Sobolev's inequality for an ellipsoidal well

A particle in three dimensions has H = −∇² − λv (ħ²/2m = 1), with v = 1/(s + 1)⁶ and s² = 3x² + xy + y² + yz + 4z². Enclose the coupling λ* above which it binds.

Bounds are rounded outwards (lower ones down, upper ones up). Their gap and ratio come from the rounded numbers as printed.

Sobolev's inequality ∫|∇ψ|² ≥ 3(π/2)^(4/3)‖ψ‖₆² and Hölder's exclude binding while λ(∫v^(3/2))^(2/3) ≤ 3(π/2)^(4/3). The form s² has the matrix [[3, 1/2, 0], [1/2, 1, 1/2], [0, 1/2, 4]], with determinant 41/4 and trace 8. As ∫s²v^(3/2) ds = 1/168, ∫v^(3/2) = 4π·(1/168)/√(41/4) = √41·π/861, and λ* ≥ 3(18081π²/16)^(1/3) > 67.02.

For a trial function f(s), cut off far out, |∇s|² averages to a third of the trace. Here f = 1/(s + 1) has ∫s²f′² ds = 1/3 and ∫s²vf² ds = 1/105, so λ* ≤ (8/3)·(1/3)/(1/105) = 280/3 < 93.34.

So 67.02 ≤ λ* ≤ 93.34, a gap of 28% of the upper bound. The bounds' ratio is 1.39, of which a factor 1.23 is the arithmetic over the geometric mean of the matrix's eigenvalues.